Bounds on ground-state correlations in the t–J–V model on a chain with four-rings and four sites per cell at n = 3/4

Spin-½ electrons move on an infinite one-dimensional lattice with sites A, B, C and D in each cell, and the operators c are projected so that no site is doubly occupied. Each cell's bonds, with the far end's cell offset in brackets, are of four types:
  α: A–C, B–C
  β: C–D
  γ: A–B(1)
  δ: C–C(1)
Coordination numbers are 2 for A and B, 5 for C, and 1 for D.

  H = Σ_bonds [−t T_ij + V n_i n_j + J(S_i·S_j − (1/4) n_i n_j)],

with T_ij = Σ_σ (c†_iσ c_jσ + h.c.), n_i = n_i↑ + n_i↓ and S_i the spin at i. Here t = 1, V = 1 and J = 1. There are n = 3/4 electrons per site, or 3 per cell, and e is the ground-state energy per site. What can be proved about ⟨S(A0)·S(C0)⟩ and ⟨n(A0) n(C0)⟩ and about other local means, in any ground state averaged over the translations and point symmetries of H? Sites are named by position, so B1 is site B of cell 1.

Bounds and proved ranges are rounded outwards (lower ends down, upper ends up). Percentages and ratios come from the printed numbers.

Averaging also over spin rotations changes none of the means bounded here. The state's expectation values (moments) have the given density, and obey four more kinds of constraint. Minimizing and maximizing a mean over all symmetric moments that do so is a semidefinite program, whose dual certifies the range.

Positivity: ⟨O†O⟩ ≥ 0 for every O on one bond, and for all linear combinations of the following. Operators are taken from windows: those of radius 0 and 1, counted in bonds, around the sites A0 C0 D0 B1 C1 hold 5 and 10 sites. The largest supplies c_i. That of radius 0 supplies S_i; n_i; c†_i c_j; c_i c_j; ñ_i c_j; S_i c_j; S_i S_j; S_i c_l; ñ_i c_l. Here a pair i, j is a bond; l is two bonds from i; ñ_i = n_i − 2/3. Adjoints and all spin components are included. Positivity is also imposed for all O on the sites A0 C0 B1 C1 and A0 B0 C0 D0. These involve 417 moments and give e ≥ −0.4032.

Energy: a ground state lies below every trial state. Uncorrelated sites, filled at random, have energy 135/256. A Fermi sea with one fixed spin direction on each site (hardly any net spin) gives e ≤ −0.1381. Matrix-product states of bond dimension 16, 40 and 100 give e ≤ −0.3481, −0.3490 and −0.3491. So the moments' energy is held below −0.3491.

Stationarity: ⟨[H, O]⟩ = 0 for every number-conserving O. A search among O of low degree gave six independent equations with no new moments, raising the bound to −0.4027. Examples follow. We write S_ij = ½ c†_i σ c_j + h.c. (σ being the Pauli matrices).
O = Σ_σ c†_iσ c_jσ − h.c., with i = D0, j = C0, gives after merging equivalent terms
  −2⟨n(C0)⟩ + 2⟨n(D0)⟩ + 2⟨T(A0,D0)⟩ + 2⟨T(D0,C1)⟩ − 1.5⟨n(A0) T(C0,D0)⟩ − ⟨n(C0) T(A0,D0)⟩ − 2⟨S(A0)·S(C0,D0)⟩ + 4⟨S(C0)·S(A0,D0)⟩ − ⟨n(C0) T(D0,C1)⟩ − 1.5⟨n(C1) T(C0,D0)⟩ + 4⟨S(C0)·S(D0,C1)⟩ − 2⟨S(C1)·S(C0,D0)⟩ = 0.
From the best trial state's unrounded means these terms are about −0.755, 1.852, −0.026, 0.056, −0.591, 0.010, 0.119, −0.337, 0.019, −0.233, −0.123 and 0.009, which cancel to three decimals. Without stationarity, the moments found at the lowest and highest ⟨S(A0)·S(C0)⟩ make it −0.71 and −0.20.
O = Σ_σ c†_iσ c_jσ − h.c., with i = C1, j = A1, gives after merging equivalent terms
  −2⟨n(A1)⟩ + 2⟨n(C1)⟩ − ⟨T(A1,B1)⟩ − ⟨T(A1,D1)⟩ − ⟨T(C0,A1)⟩ + 0.75⟨n(A1) T(B1,C1)⟩ + 0.5⟨n(C1) T(A1,B1)⟩ + ⟨S(A1)·S(B1,C1)⟩ − 2⟨S(C1)·S(A1,B1)⟩ + 0.5⟨n(C1) T(A1,D1)⟩ + 0.75⟨n(D1) T(A1,C1)⟩ − 2⟨S(C1)·S(A1,D1)⟩ + ⟨S(D1)·S(A1,C1)⟩ − 0.5⟨n(A1) T(C1,B2)⟩ − 0.75⟨n(B2) T(A1,C1)⟩ + 2⟨S(A1)·S(C1,B2)⟩ − ⟨S(B2)·S(A1,C1)⟩ + 0.5⟨n(C1) T(A1,C2)⟩ + 0.75⟨n(C2) T(A1,C1)⟩ − 2⟨S(C1)·S(A1,C2)⟩ + ⟨S(C2)·S(A1,C1)⟩ + 0.75⟨n(C0) T(A1,C1)⟩ + 0.5⟨n(C1) T(C0,A1)⟩ + ⟨S(C0)·S(A1,C1)⟩ − 2⟨S(C1)·S(C0,A1)⟩ = 0.
Without stationarity, the moments found at the lowest and highest ⟨S(A0)·S(C0)⟩ make it 0.51 and 0.20.

Stability: the state is a ground state of H − μN for some chemical potential μ, so ⟨O†[H − μN, O]⟩ ≥ 0. This is imposed for linear combinations of one-site operators from the window of radius 0. Since μ is unknown, they have to conserve N. For Hermitian O it is the sum rule ⟨[O, [H, O]]⟩ ≥ 0:
  O = n(A0) gives ⟨T(A0,C0)⟩ + ⟨T(A0,B1)⟩ ≥ 0;
  O = Sᶻ(A0) gives 0.25⟨T(A0,C0)⟩ − (2/3)⟨S(A0)·S(C0)⟩ + 0.25⟨T(A0,B1)⟩ − (2/3)⟨S(A0)·S(B1)⟩ ≥ 0.

The table has the proved ranges as constraints are added, and then as some are weakened again.
constraints | ⟨S(A0)·S(C0)⟩ | ⟨n(A0) n(C0)⟩ | seconds
single bonds and energy | −0.604 to 0.136 | 0.063 to 0.805 | <0.1
positivity and energy | −0.229 to 0.039 | 0.147 to 0.457 | 1
+ stationarity | −0.216 to 0.036 | 0.189 to 0.416 | 1
+ stability | −0.216 to 0.036 | 0.189 to 0.416 | 1
all four, with the mean-field ceiling −0.1381 | −0.341 to 0.113 | 0.127 to 0.654 | 1
no energy ceiling | −0.457 to 0.147 | 0.127 to 0.935 | 1
no energy ceiling and no stability | −0.470 to 0.237 | 0.127 to 0.959 | 1
For ⟨S(A0)·S(C0)⟩, stationarity narrows the range by 6.0%. With no ceiling it is 2.4 times as wide, and there stability cuts 15% of the range. For ⟨n(A0) n(C0)⟩, stationarity narrows the range by 27%. With no ceiling it is 3.6 times as wide.

With all constraints, the proved ranges are these, beside uncertified values.
mean | bonds apart | proved range | best trial state | mean field
⟨n(A0)⟩ | 0 | 0.708 to 0.927 | 0.848 | 0.906
⟨n(C0)⟩ | 0 | 0.296 to 0.606 | 0.377 | 0.257
⟨n(D0)⟩ | 0 | 0.750 to 0.985 | 0.926 | 0.931
⟨T(C0,D0)⟩ | 1 | 0.099 to 0.661 | 0.408 | 0.454
⟨T(C0,C1)⟩ | 1 | 0.068 to 0.673 | 0.288 | 0.000
⟨T(A0,C0)⟩ | 1 | 0.243 to 0.637 | 0.506 | 0.528
⟨T(A0,B1)⟩ | 1 | −0.014 to 0.557 | 0.227 | 0.000
⟨S(A0)·S(C0)⟩ | 1 | −0.216 to 0.036 | −0.049 | 0.041
⟨S(C0)·S(C1)⟩ | 1 | −0.195 to 0.061 | −0.011 | −0.016
⟨S(A0)·S(B1)⟩ | 1 | −0.628 to −0.098 | −0.511 | −0.205
⟨S(C0)·S(D0)⟩ | 1 | −0.346 to 0.068 | −0.068 | 0.047
⟨n(A0) n(C0)⟩ | 1 | 0.189 to 0.416 | 0.254 | 0.163
⟨n(C0) n(C1)⟩ | 1 | 0.015 to 0.356 | 0.114 | 0.066
⟨n(C0) n(D0)⟩ | 1 | 0.167 to 0.585 | 0.307 | 0.187
⟨n(A0) n(B1)⟩ | 1 | 0.423 to 0.863 | 0.708 | 0.822
⟨n(A0) n(D0)⟩ | 2 | 0.640 to 0.829 | 0.776 | 0.837

The sign of the spin correlation is antiferromagnetic for ⟨S(A0)·S(B1)⟩, and left open for ⟨S(A0)·S(C0)⟩, ⟨S(C0)·S(C1)⟩ and ⟨S(C0)·S(D0)⟩. The ranges prove, for instance, ⟨n(A0)⟩ > ⟨n(C0)⟩, ⟨n(D0)⟩ > ⟨n(C0)⟩, ⟨n(A0) n(B1)⟩ > ⟨n(A0) n(C0)⟩ and ⟨n(A0) n(B1)⟩ > ⟨n(C0) n(C1)⟩. They exclude the mean-field value of ⟨n(C0)⟩, ⟨T(C0,C1)⟩, ⟨S(A0)·S(C0)⟩, ⟨n(A0) n(C0)⟩ and ⟨n(A0) n(D0)⟩. The energy itself is known to 6.1% of the 0.8764 gained over the uncorrelated sites: −0.4027 ≤ e ≤ −0.3491.